The order of the levels of a model metal cluster of 40 electrons with a flat centre

In the continuum in three dimensions, H = −½∇² + V(r) in atomic units, with V(r) = −0.22/(1 + e^((r − 14)/1.6)). The parameters are round model values. A level's label starts with its number of radial nodes plus one. In what order do the bound levels come, as 40 spin-½ particles fill them, and how short a proof does each step have?

Bounds are rounded outwards (lower ones down, upper ones up), and each staircase's heights away from the curve that it bounds, sometimes with an extra margin. Gaps between levels come from the printed numbers.

At a fixed energy ε, the reduced radial function obeys w″ = Qw, with Q = ℓ(ℓ + 1)/r² + 2(V − ε). By Sturm's theorem its zeros count the sector's levels below ε, and raising Q can only remove zeros. So a staircase above Q can prove that one level is below ε, and a staircase below Q that the next is above. The table lists consecutive levels from a validated integration, with the running number of states. It then gives the gap to the next level, between the middles of their intervals and relative to the lower one's binding energy, a separating ε, and the fewest steps found for the two staircases, with at most 60 each and round radii.

level | E between | states | gap | ε | steps
1s | −0.1906 and −0.1905 | 2 | 14% | −0.182 | 4 + 2
1p | −0.1633 and −0.1632 | 8 | 20% | −0.15 | 9 + 3
1d | −0.13128 and −0.13127 | 18 | 7.2% | −0.127 | 27 + 11
2s | −0.12189 and −0.12188 | 20 | 22% | −0.11 | 6 + 6
1f | −0.09557 and −0.09556 | 34 | 13% | −0.089 | 20 + 32
2p | −0.08279 and −0.08278 | 40 | 31% | −0.07 | 17 + 7
1g | −0.05693 and −0.05692 | 58 | 24% | −0.05 | 20 + 34
2d | −0.04350 and −0.04349 | 68 | 9.5% | – | none found
3s | −0.03936 and −0.03935 | 70 | – | – | –
In this model the 40 particles close the 2p shell, at least 0.0258 below 1g.

Three of these pairs of staircases are written out below. On a step of height ±k², let a be k times its length. Then y = w′/w becomes k(y + k tanh a)/(k + y tanh a) for +k², and k(y − k tan a)/(k + y tan a) for −k². w starts at zero, and the last step adds a zero if it's entered with y < −k. A wall is an infinitely high step, which starts w at zero or ends the count. Each row gives the radius where a step ends, its height (proved in interval arithmetic), a, the new y and the zeros so far. The proof itself uses unrounded a and y.

For 1d < −0.127, Q = 6/r² + 0.254 − 0.44/(1 + e^(0.625r − 8.75)), and a staircase above Q must give at least one zero:
r | height | a | y | zeros
1.8 | wall | – | ∞ | 0
2.85 | 1.6661 | 1.355 | 1.475 | 0
3.6 | 0.5532 | 0.5578 | 0.9238 | 0
4.2 | 0.2777 | 0.3162 | 0.7062 | 0
4.7 | 0.1551 | 0.1969 | 0.5804 | 0
5.2 | 0.087 | 0.1475 | 0.4841 | 0
5.7 | 0.0377 | 0.09708 | 0.4051 | 0
6.1 | 0.0012 | 0.01386 | 0.3491 | 0
6.5 | −0.0216 | 0.05879 | 0.2987 | 0
6.9 | −0.0399 | 0.07990 | 0.2524 | 0
7.3 | −0.0548 | 0.09364 | 0.2093 | 0
7.8 | −0.0668 | 0.1292 | 0.1590 | 0
8.3 | −0.0784 | 0.1400 | 0.1106 | 0
8.9 | −0.0867 | 0.1767 | 0.05443 | 0
10 | −0.0926 | 0.3347 | −0.04840 | 0
10.5 | −0.0871 | 0.1476 | −0.09458 | 0
11 | −0.0779 | 0.1396 | −0.1405 | 0
11.5 | −0.0643 | 0.1268 | −0.1859 | 0
12 | −0.0463 | 0.1076 | −0.2307 | 0
12.5 | −0.0237 | 0.07697 | −0.2743 | 0
13 | 0.003 | 0.02739 | −0.3161 | 0
13.5 | 0.0329 | 0.09069 | −0.3558 | 0
14 | 0.0647 | 0.1272 | −0.3932 | 0
14.5 | 0.0967 | 0.1555 | −0.4288 | 0
15 | 0.1273 | 0.1784 | −0.4643 | 0
16 | 0.1795 | 0.4237 | −0.5250 | 0
∞ | 0.2638 | – | k ≈ 0.5136 | 1

For 2s > −0.127, Q = 0.254 − 0.44/(1 + e^(0.625r − 8.75)), and a staircase below Q must give at most one zero:
r | height | a | y | zeros
9.3 | −0.186 | 4.011 | 0.3644 | 1
10.5 | −0.164 | 0.4860 | 0.1020 | 1
11.5 | −0.142 | 0.3768 | −0.04257 | 1
12 | −0.11 | 0.1658 | −0.1002 | 1
12.5 | −0.089 | 0.1492 | −0.1528 | 1
13 | −0.063 | 0.1255 | −0.1998 | 1
13.5 | −0.033 | 0.09083 | −0.2404 | 1
14.5 | −0.001 | 0.03162 | −0.3179 | 1
15.5 | 0.068 | 0.2608 | −0.3648 | 1
18 | 0.13 | 0.9014 | −0.3869 | 1
∞ | 0.22 | – | k ≈ 0.4690 | 1

For 2s < −0.11, Q = 0.22 − 0.44/(1 + e^(0.625r − 8.75)), and a staircase above Q must give at least two zeros:
r | height | a | y | zeros
6 | −0.217 | 2.795 | −1.290 | 0
10.5 | −0.175 | 1.882 | 0.0008166 | 1
12 | −0.121 | 0.5218 | −0.1989 | 1
13 | −0.066 | 0.2569 | −0.3344 | 1
14.5 | 0.035 | 0.2806 | −0.5541 | 1
∞ | 0.221 | – | k ≈ 0.4701 | 2

For 1f > −0.11, Q = 12/r² + 0.22 − 0.44/(1 + e^(0.625r − 8.75)), and a staircase below Q must give no zeros:
r | height | a | y | zeros
5.8 | 0.1393 | 2.165 | 0.3832 | 0
7.7 | −0.0092 | 0.1822 | 0.2105 | 0
12.5 | −0.0673 | 1.245 | −0.1639 | 0
14 | −0.0194 | 0.2089 | −0.2578 | 0
17 | 0.0612 | 0.7422 | −0.2967 | 0
∞ | 0.203 | – | k ≈ 0.4506 | 0

For 2p < −0.07, Q = 2/r² + 0.14 − 0.44/(1 + e^(0.625r − 8.75)), and a staircase above Q must give at least two zeros:
r | height | a | y | zeros
0.87 | wall | – | ∞ | 0
1.6 | 2.343 | 1.117 | 1.898 | 0
2.25 | 0.482 | 0.4513 | 1.016 | 0
2.85 | 0.096 | 0.1859 | 0.6696 | 0
3.5 | −0.053 | 0.1496 | 0.4413 | 0
4.1 | −0.136 | 0.2213 | 0.2824 | 0
4.9 | −0.18 | 0.3394 | 0.1073 | 0
5.8 | −0.215 | 0.4173 | −0.08908 | 0
10.5 | −0.237 | 2.288 | 0.3877 | 1
11.5 | −0.208 | 0.4561 | 0.1157 | 1
12.5 | −0.163 | 0.4037 | −0.05057 | 1
13 | −0.134 | 0.1830 | −0.1214 | 1
13.5 | −0.103 | 0.1605 | −0.1847 | 1
14 | −0.069 | 0.1313 | −0.2419 | 1
15 | −0.004 | 0.06325 | −0.3244 | 1
16.5 | 0.072 | 0.4025 | −0.4125 | 1
∞ | 0.143 | – | k ≈ 0.3782 | 2

For 1g > −0.07, Q = 20/r² + 0.14 − 0.44/(1 + e^(0.625r − 8.75)), and a staircase below Q must give no zeros:
r | height | a | y | zeros
6.3 | 0.2074 | 2.869 | 0.4584 | 0
7.8 | 0.0376 | 0.2909 | 0.3075 | 0
9 | −0.0346 | 0.2232 | 0.1929 | 0
13 | −0.0763 | 1.105 | −0.1492 | 0
14.5 | −0.0283 | 0.2523 | −0.2497 | 0
16.5 | 0.0492 | 0.4436 | −0.2961 | 0
∞ | 0.1372 | – | k ≈ 0.3704 | 0